BC¹⁰⁺ at a bond length of 3, lowest δ state: bounding the mean of (2z² − x² − y²)/2 from both sides by a moment bootstrap

An electron moves around two fixed nuclei on the z axis: A, of charge 6, at z = −1.5, and B, of charge 5, at z = 1.5. Its distances are a from A and b from B. E is the lowest level with angular momentum 2 about the z axis. In atomic units, without the constant Coulomb energy between A and B,
  H = −∇²/2 + V, with V = −6/a − 5/b.
Take it as known from a trial state that E ≤ −3.62522. The trial state's other means are not bounds, however. The task is to bound the mean of (2z² − x² − y²)/2 in the exact state, without a basis set.

Use the prolate spheroidal coordinates λ = (a + b)/3 and μ = (a − b)/3, and let p = λ² − μ², so that λ ≥ 1, −1 ≤ μ ≤ 1 and V = 2μ/(3p) − 22λ/(3p). The lowest state is unique and has no nodes beyond those that its symmetry forces, so it is χ times a function of λ and μ, where χ = (x + iy)². As ∇²χ = 0, ∇²(χf) = χΔf, where Δf = ∇²f + 2∇χ·∇f/χ. Then
  |∇λ|² = 4(λ² − 1)/(9p), |∇μ|² = 4(1 − μ²)/(9p), ∇λ·∇μ = 0, Δλ = 8λ/(3p), Δμ = −8μ/(3p).
The quantity to bound is the mean of O = 9/8 − 9λ²/8 − 9μ²/8 + 27λ²μ²/8. In the trial state, which comes from a large variational calculation, this mean is about 0.247 (computed).

Let ψ be the lowest state, ⟨X⟩ the mean of X with weight |ψ|², and g = ∇ ln(ψ/χ). For any function f, ⟨f(H − E)⟩ = 0, which after integrating by parts reads
  ⟨f|g|²/2 + f(V − E) − Δf/4⟩ = 0.
For any vector field Y, integrating by parts gives
  ⟨Y·g + div Y/2⟩ = 0,
where div includes the weight |χ|², so that div(h∇v) = ∇h·∇v + hΔv. Here Y and ∇f must stay bounded near the charges, have no jumps, and grow at most like a power, so that no boundary term is left. The bootstrap keeps a few of these identities, forgets that they come from a wave function, and allows any probability distribution of the configuration and of g that satisfies them. The bound is the most extreme mean of any allowed distribution. An identity that this distribution already satisfies can't improve it alone. One that it violates may not either, if other distributions tie with it. To prove a bound, add the identities with multipliers, so that f and Y become sums. Completing the square in g gives
  ⟨f(V − E) − Δf/4 + div Y/2 − |Y|²/(2f)⟩ ≤ 0, provided that f ≥ 0.
As f ≥ 0, this stays true with E raised to −3.62522. Call the function in these brackets U. Then if O + U ≥ C everywhere, ⟨O⟩ ≥ C, and if O − U ≤ C everywhere, ⟨O⟩ ≤ C. “Proved” means that this was verified rigorously for all configurations by Bernstein subdivision. Proved bounds are rounded outwards. Limits are for ε → 0⁺, and a vanishing probability can still add to a mean that is large there. The distributions are rounded, so they meet even the kept identities only to within about 3% of their terms.

Each round scans a list of 26 simple identities (27 for the upper bound) for single additions, taking each f with its matching Y. It also looks for groups, by adding all the identities up to some degree and, if they gain, dropping the least useful in turn. It sets aside additions that gain too little, are numerically doubtful, or would bring more than 6 new identities or 14 in all. Of the rest it keeps the one with the largest estimate of ln(old gap/new gap)/(n + 1), even if another has a better bound. Here n is the number of identities added, and the gap is to the trial state's mean of O. Any other additions shown are picked afterwards, and only if their bounds are worse and don't nearly tie. The tests on the distributions also come afterwards, and play no part in the choice.

First the lower bound. Start with (1) and (2):
  (1) f = 1: ⟨|g|²⟩/2 + 2⟨μ/p⟩/3 − 22⟨λ/p⟩/3 − E = 0.
  (2) Y = ∇λ: ⟨∇λ·g⟩ + 4⟨λ/p⟩/3 = 0.
No bound is found with these alone, so the search first adds (3) and (4):
  (3) f = λ³: ⟨λ³|g|²⟩/2 + 2⟨λ/p⟩/3 − 8⟨λ³/p⟩/3 − 22⟨λ⁴/p⟩/3 + 2⟨λ³μ/p⟩/3 − E⟨λ³⟩ = 0.
  (4) Y = λ³∇λ: ⟨λ³∇λ·g⟩ + 2⟨λ⁴/p⟩ − 2⟨λ²/p⟩/3 = 0.
With f = 0.6λ³ − 0.6 and Y = (2λ³ − 0.6)∇λ, ⟨O⟩ ≥ −1.8 is proved.

Round 1. Some of the candidate identities:
  (5) Y = μ∇μ: ⟨μ∇μ·g⟩ + 2⟨1/p⟩/9 − 14⟨μ²/p⟩/9 = 0.
  (6) Y = λ²∇μ: ⟨λ²∇μ·g⟩ − 4⟨λ²μ/p⟩/3 = 0.
  (7) Y = λ∇μ: ⟨λ∇μ·g⟩ − 4⟨λμ/p⟩/3 = 0.
  (8) Y = λμ∇λ: ⟨λμ∇λ·g⟩ + 14⟨λ²μ/p⟩/9 − 2⟨μ/p⟩/9 = 0.
  (9) f = λ: ⟨λ|g|²⟩/2 − 2⟨λ/p⟩/3 − 22⟨λ²/p⟩/3 + 2⟨λμ/p⟩/3 − E⟨λ⟩ = 0.
  (10) Y = λ∇λ: ⟨λ∇λ·g⟩ + 14⟨λ²/p⟩/9 − 2⟨1/p⟩/9 = 0.
  (11) Y = ∇μ: ⟨∇μ·g⟩ − 4⟨μ/p⟩/3 = 0.
Adding identities to those kept so far would give (computed):
  (5): ⟨O⟩ ≥ −1.06
  (6): ⟨O⟩ ≥ −1.70
  (5) and (7): ⟨O⟩ ≥ −0.79
  (7): ⟨O⟩ ≥ −1.70
  (8): ⟨O⟩ ≥ −1.72
  (9) and (10): ⟨O⟩ ≥ −1.46
  (11): ⟨O⟩ ≥ −1.71
Keep (5) and (7). With f = 2.06 + 1.24λ³ and Y = (8 + 5λ³)∇λ + (2λ − 9μ)∇μ, ⟨O⟩ ≥ −0.82 is proved.
The allowed distribution with the smallest ⟨O⟩ is about this one (computed), which no wave function has:
  probability 0.558 at λ = 1.72, μ = −0.14 (2.4 from A), with g = −4∇λ − 0.56∇μ
  probability 0.41 at λ = 1.26, μ = −0.54 (1.1 from A), with g = −3.96∇λ − 1.63∇μ
  probability 0.032 at λ = 1.34, μ = 1 (on the axis, 0.51 from B), with g = −3.97∇λ + 1.25∇μ

Round 2. Some of the candidate identities, tested on this distribution with E = −3.62522:
  (10) as above.
    Here the left side is −1.62 + 1.77 − 0.12 ≈ 0.03.
  (12) f = μ²: ⟨μ²|g|²⟩/2 − 2⟨1/p⟩/9 + 14⟨μ²/p⟩/9 − 22⟨λμ²/p⟩/3 + 2⟨μ³/p⟩/3 − E⟨μ²⟩ = 0.
    Here the left side is 0.37 − 0.12 + 0.21 − 1.29 − 0.007 + 0.59 ≈ −0.25.
  (13) Y = μ²∇μ: ⟨μ²∇μ·g⟩ + 4⟨μ/p⟩/9 − 16⟨μ³/p⟩/9 = 0.
    Here the left side is −0.0483 − 0.0699 + 0.0180 ≈ −0.1002.
  (14) f = λμ: ⟨λμ|g|²⟩/2 + 2⟨λμ²/p⟩/3 − 22⟨λ²μ/p⟩/3 − E⟨λμ⟩ = 0.
    Here the left side is −0.70 + 0.12 + 2.04 − 1.34 ≈ 0.12.
  (8) as above.
    Here the left side is 0.306 − 0.432 + 0.035 ≈ −0.091.
  (11) as above.
    Here the left side is −0.209 + 0.210 ≈ 0.001.
  (15) Y = μ∇λ: ⟨μ∇λ·g⟩ + 4⟨λμ/p⟩/3 = 0.
    Here the left side is 0.213 − 0.276 ≈ −0.063.
Adding identities to those kept so far would give (computed):
  (8), (10), (12), (13) and (14): ⟨O⟩ ≥ −0.15
  (8): ⟨O⟩ ≥ −0.75
  (11): no gain (meaning under about 1% of what is left to gain)
  (15): ⟨O⟩ ≥ −0.77
Keep (8), (10), (12), (13) and (14). Leaving one of them out would give, for example (computed):
  (10), (12), (13) and (14) alone: ⟨O⟩ ≥ −0.25
  (8), (10), (12) and (13) alone: ⟨O⟩ ≥ −0.27
With f = 14.35 + 2.8λμ − 2.7μ² + 0.677λ³ and Y = (42 + 5λ + 10λμ + 2.4λ³)∇λ + (10.4λ − 31.1μ − 20μ²)∇μ, ⟨O⟩ ≥ −0.17 is proved.
One more round was tried, but did not end in a better proved bound.

Now the upper bound. Start with (1) and (2).
No bound is found with these alone, so the search first adds (16) and (17):
  (16) f = λ²: ⟨λ²|g|²⟩/2 + 2⟨1/p⟩/9 − 14⟨λ²/p⟩/9 − 22⟨λ³/p⟩/3 + 2⟨λ²μ/p⟩/3 − E⟨λ²⟩ = 0.
  (17) Y = λ²∇λ: ⟨λ²∇λ·g⟩ + 16⟨λ³/p⟩/9 − 4⟨λ/p⟩/9 = 0.
With f = 1.1λ² − 1.09 and Y = (2λ² − 0.7)∇λ, ⟨O⟩ ≤ 11.8 is proved.
The allowed distribution with the largest ⟨O⟩ is about this one (computed), which no wave function has:
  probability 0.602 at λ = 2.22, μ = −1 (on the axis, 1.8 from A), with g = −2.11∇λ
  probability 0.39 at λ = 2.36, μ = −1 (on the axis, 2.0 from A), with g = −2.07∇λ
  probability 0.008 at λ = 1.015, μ = −1 (on the axis, 0.023 from A), with g = −31.5∇λ

Round 1. Some of the candidate identities, tested on this distribution with E = −3.62522:
  (18) Y = λ²μ∇μ: ⟨λ²μ∇μ·g⟩ + 2⟨λ²/p⟩/9 − 14⟨λ²μ²/p⟩/9 = 0.
    Here the left side is 0 + 0.33 − 2.34 ≈ −2.01.
  (7) as above.
    Here the left side is 0 + 1.08 ≈ 1.08.
  (19) f = μ: ⟨μ|g|²⟩/2 + 2⟨μ/p⟩/3 − 22⟨λμ/p⟩/3 + 2⟨μ²/p⟩/3 − E⟨μ⟩ = 0.
    Here the left side is −2.73 − 0.34 + 5.94 + 0.34 − 3.63 ≈ −0.42.
  (15) as above.
    Here the left side is 1.04 − 1.08 ≈ −0.04.
  (10) as above.
    Here the left side is −2.21 + 2.34 − 0.11 ≈ 0.02.
Adding identities to those kept so far would give (computed):
  (18): ⟨O⟩ ≤ 2.9
  (7): ⟨O⟩ ≤ 11.3
  (15) and (19): no gain
  (10): ⟨O⟩ ≤ 11.3
Keep (18). With f = 0.3 + 1.42λ² and Y = (4 + 4λ²)∇λ − 8λ²μ∇μ, ⟨O⟩ ≤ 3 is proved.
The allowed distribution with the largest ⟨O⟩ is about this one (computed), which no wave function has:
  probability 0.964 at λ = 1.46, μ = −0.69 (1.2 from A), with g = −3.77∇λ − 3.54∇μ
  probability 0.036 at λ = 4.1, μ = −1 (on the axis, 4.7 from A), with g = −2.95∇λ − 5.56∇μ

Round 2. Some of the candidate identities, tested on this distribution with E = −3.62522:
  (20) Y = λμ²∇λ: ⟨λμ²∇λ·g⟩ + 14⟨λ²μ²/p⟩/9 − 2⟨μ²/p⟩/9 = 0.
    Here the left side is −0.961 + 0.979 − 0.062 ≈ −0.044.
  (21) f = λμ²: ⟨λμ²|g|²⟩/2 − 2⟨λ/p⟩/9 + 8⟨λμ²/p⟩/9 − 22⟨λ²μ²/p⟩/3 + 2⟨λμ³/p⟩/3 − E⟨λμ²⟩ = 0.
    Here the left side is 2.32 − 0.19 + 0.37 − 4.61 − 0.19 + 2.96 ≈ 0.66.
  (10) as above.
    Here the left side is −1.81 + 1.99 − 0.13 ≈ 0.05.
  (15) as above.
    Here the left side is 0.809 − 0.795 ≈ 0.014.
Adding identities to those kept so far would give (computed):
  (10): ⟨O⟩ ≤ 2.56
  (20) and (21): ⟨O⟩ ≤ 1.76
  (15): no gain
Keep (20) and (21). Leaving one of them out would give, for example (computed):
  (20) alone: ⟨O⟩ ≤ 2.86
  (21) alone: ⟨O⟩ ≤ 2.38
With f = 0.37 + 1.12λ² + 3.5λμ² and Y = (4.4 + 3λ² + 13λμ²)∇λ − 9λ²μ∇μ, ⟨O⟩ ≤ 1.79 is proved.
The allowed distribution with the largest ⟨O⟩ is about this one (computed), which no wave function has:
  probability 0.896 at λ = 1.44, μ = −0.51 (1.4 from A), with g = −3.87∇λ − 2.38∇μ
  probability 0.069 at λ = 1.7, μ = −1 (on the axis, 1.1 from A), with g = −3.68∇λ − 2.72∇μ
  probability 0.035 at λ = 1.59, μ = −1 (on the axis, 0.89 from A), with g = −3.72∇λ − 2.6∇μ
  probability 0.34ε² at λ = 1/ε + 1, μ = 1 (far away, on the axis, on the side of B), with g = −2.68∇λ + 8.04∇μ

Round 3. Some of the candidate identities, tested on this distribution with E = −3.62522:
  (11) as above.
    Here the left side is −0.387 + 0.415 ≈ 0.028.
  (19) as above.
    Here the left side is −1.45 − 0.21 + 3.38 + 0.13 − 2.03 ≈ −0.18.
  (15) as above.
    Here the left side is 0.636 − 0.615 ≈ 0.021.
  (9) as above.
    Here the left side is 3.73 − 0.54 − 8.71 − 0.31 + 5.30 ≈ −0.53.
  (5) as above.
    Here the left side is 0.197 + 0.123 − 0.292 ≈ 0.028.
  (10) as above.
    Here the left side is −1.60 + 1.85 − 0.12 ≈ 0.13.
Adding identities to those kept so far would give (computed):
  (15) and (19): ⟨O⟩ ≤ 1.68
  (11): ⟨O⟩ ≤ 1.67
  (5), (9), (11), (15) and (19): ⟨O⟩ ≤ 0.72
  (10): ⟨O⟩ ≤ 1.58
  (5): ⟨O⟩ ≤ 1.73
Keep (5), (9), (11), (15) and (19). Leaving one of them out would give, for example (computed):
  (9), (11), (15) and (19) alone: ⟨O⟩ ≤ 1.27
  (5), (11), (15) and (19) alone: ⟨O⟩ ≤ 1.43
With f = 15.48 − 4λ − 5μ + 1.314λ² + 3.4λμ² and Y = (43.2 − 17μ + 2λ² + 6λμ²)∇λ + (12.5 − 40μ − 2λ²μ)∇μ, ⟨O⟩ ≤ 0.75 is proved.
The allowed distribution with the largest ⟨O⟩ is about this one (computed), which no wave function has:
  probability 0.683 at λ = 1.62, μ = −0.45 (1.8 from A), with g = −3.67∇λ − 2.08∇μ
  probability 0.13 at λ = 1.2, μ = −0.54 (0.99 from A), with g = −3.48∇λ − 2.17∇μ
  probability 0.065 at λ = 1.49, μ = −1 (on the axis, 0.74 from A), with g = −3.27∇λ − 2.53∇μ
  probability 0.063 at λ = 2.04, μ = 0.52 (2.3 from B), with g = −3.81∇λ + ∇μ
  probability 0.039 at λ = 1, μ = 0.6 (between A and B, 0.60 from B), with g = −3.37∇λ + 1.15∇μ
  probability 0.02 at λ = 3.2, μ = 1 (on the axis, 3.3 from B), with g = −2.99∇λ + 2.18∇μ

Round 4. Some of the candidate identities, tested on this distribution with E = −3.62522:
  (8) as above.
    Here the left side is 0.558 − 0.693 + 0.043 ≈ −0.092.
  (22) Y = μ²∇λ: ⟨μ²∇λ·g⟩ + 4⟨λμ²/p⟩/3 = 0.
    Here the left side is −0.318 + 0.332 ≈ 0.014.
  (23) Y = μ³∇μ: ⟨μ³∇μ·g⟩ + 2⟨μ²/p⟩/3 − 2⟨μ⁴/p⟩ = 0.
    Here the left side is 0.036 + 0.115 − 0.171 ≈ −0.020.
  (14) as above.
    Here the left side is −1.22 + 0.17 + 3.27 − 1.90 ≈ 0.32.
Adding identities to those kept so far would give (computed):
  (8): ⟨O⟩ ≤ 0.66
  (22): ⟨O⟩ ≤ 0.67
  (23): ⟨O⟩ ≤ 0.62
  (8) and (14): ⟨O⟩ ≤ 0.65
  (22) and (23): ⟨O⟩ ≤ 0.50
Keep (22) and (23). With f = 11.307 − 2.7λ − 2.36μ + 0.74λ² + 7.3λμ² and Y = (30.77 − 7μ + 1.2λ² + 9μ² + 19λμ²)∇λ + (11 − 15μ − 5.8λ²μ − 13μ³)∇μ, ⟨O⟩ ≤ 0.51 is proved.

Together, −0.17 ≤ ⟨O⟩ ≤ 0.51.